Bounds on the addition energy of an open chain of 7 sites in the extended Hubbard model

The seven sites have one orbital each, and the six bonds are 1–2–…–7. The Hamiltonian is H = −t Σ hᵢⱼ + U Σ nᵢ↑nᵢ↓ + V Σ (nᵢ − 1)(nⱼ − 1), where hᵢⱼ = Σσ (c†ᵢσ cⱼσ + h.c.) hops along a bond. Here t = 1, U = 3 and V = 1 on the bonds, so energies are in units of t.

E(N) is the lowest energy of this finite lattice model with N electrons and any spin. We bound Δ = E(6) + E(4) − 2E(5).

Bounds are rounded outwards (lower ones down, upper ones up). Differences and percentages come from the printed numbers.

The one-electron levels are ±1.8478, ±1.4142, ±0.7654 and 0, so five free electrons leave an open shell, with one in the orbital at −0.7654. Site by site, the frontier orbital is (0.46, 0.35, −0.19, −0.50, −0.19, 0.35, 0.46) at −0.7654. The interaction alone is least for occupations such as 1101010, 1111010 and 1111110, with 4, 5 and 6 electrons.

energy | N = 4 | N = 5 | N = 6 | second difference
free electrons | −6.5240 | −7.2894 | −8.0548 | 0.0000
least interaction energy | 0 | 0 | 0 | 0
best determinant found (upper bounds) | −4.860 | −5.610 | −5.541 | 0.819
Lanczos vector (upper bounds) | −5.241 | −5.965 | −6.089 | 0.600

The Lanczos vectors have spins 0, 1/2 and 0. To prove Δ > 0, lower bounds on E(4) and E(6) must add up to more than 2×(−5.965) = −11.930. For each N we minimize ⟨H⟩ over moments for which ⟨A†B⟩ is a positive semidefinite matrix and ⟨A†(Σnᵢ − N)⟩ = 0, averaging over the symmetry (1↔7, 2↔6, 3↔5), and verify the dual solution in interval arithmetic. For N = 5 every multiplet has a member with total Sᶻ = ½, so that is fixed too. Rung 0 draws A and B from 1, cᵢσ, nᵢ, nᵢ↑nᵢ↓, cᵢ↑cᵢ↓ and the spins Sᵢ, and each later rung adds a family, all together with adjoints, spin-rotated images and i ↔ j.

rung | added | most moments | seconds | E(4) ≥ | E(5) ≥ | E(6) ≥ | Δ ≥ | Δ ≤
0 | – | 159 | 0.2 | −6.875 | −7.882 | −8.541 | −3.486 | 4.434
1 | nᵢ↓cᵢ↑ on the 7 sites | 225 | 0.2 | −6.408 | −7.165 | −7.335 | −1.813 | 3.000
2 | c†c and cc on all 21 pairs (the D, Q and G conditions) | 1089 | 2.9 | −5.281 | −6.030 | −6.216 | 0.433 | 0.730
3 | Sᶻᵢcⱼ↑ + S⁻ᵢcⱼ↓ on the 6 bonds | 1209 | 3.7 | −5.281 | −6.030 | −6.216 | 0.433 | 0.730
4 | nᵢcⱼ↑ on the 6 bonds | 1424 | 4.2 | −5.280 | −6.022 | −6.194 | 0.456 | 0.714
5 | c†ⱼ↓cᵢ↑cᵢ↓ on the 6 bonds | 1714 | 5.3 | −5.272 | −6.005 | −6.160 | 0.498 | 0.680
6 | Sᶻᵢcₖ↑ + S⁻ᵢcₖ↓ on the 5 pairs i, k two bonds apart | 2009 | 7.8 | −5.265 | −6.000 | −6.141 | 0.524 | 0.670
7 | the spin-½ parts of c†cc, one factor per site, on the 5 connected triples | 3089 | 21 | −5.251 | −5.983 | −6.111 | 0.568 | 0.636

Rung 2 is the first to prove Δ > 0. By the last, five electrons are favoured over both 4 and 6 for every chemical potential between −5.965 + 5.251 = −0.714 and −6.111 + 5.965 = −0.146. Rung 2 shows that the determinants' 0.819 is too high. The last brackets on the three energies are 0.010, 0.018 and 0.022 wide, which makes that on Δ 0.068 wide, or 11% of the trial states' |Δ|.

Rung 6 gives these bounds when it is told less about the sector.

rung 6 with | E(4) ≥ | E(5) ≥ | E(6) ≥ | Δ ≥ | Δ ≤
no condition on Sᶻ | −5.265 | −6.023 | −6.141 | 0.524 | 0.716
only ⟨Σnᵢ⟩ = N | −5.266 | −6.024 | −6.142 | 0.522 | 0.718

These are some of the last rung's uncertified moments, with the symmetry-averaged trial states' in brackets.

moment | N = 4 | N = 5 | N = 6
⟨n₁⟩ | 0.332 (0.330) | 0.569 (0.567) | 0.798 (0.797)
⟨n₂⟩ | 0.747 (0.749) | 0.843 (0.846) | 0.979 (0.985)
⟨n₃⟩ | 0.659 (0.660) | 0.698 (0.695) | 0.739 (0.731)
⟨n₄⟩ | 0.525 (0.520) | 0.782 (0.784) | 0.968 (0.976)
Σ⟨nᵢ↑nᵢ↓⟩ | 0.319 (0.325) | 0.546 (0.556) | 0.850 (0.864)

Around other electron numbers, rung 6 gives:

N | E(N) ≥ | E(N) ≤ | Δ ≥ | trial Δ | Δ ≤
2 | −1.077 | −1.076 | – | – | –
3 | −3.523 | −3.521 | 0.700 | 0.725 | 0.729
4 | −5.265 | −5.241 | 0.959 | 0.996 | 1.044
5 | −6.000 | −5.965 | 0.524 | 0.600 | 0.670
6 | −6.141 | −6.089 | 0.984 | 1.060 | 1.164
7 | −5.194 | −5.153 | 1.024 | 1.128 | 1.210
8 | −3.141 | −3.089 | 0.984 | 1.060 | 1.164
9 | 0.000 | 0.035 | – | – | –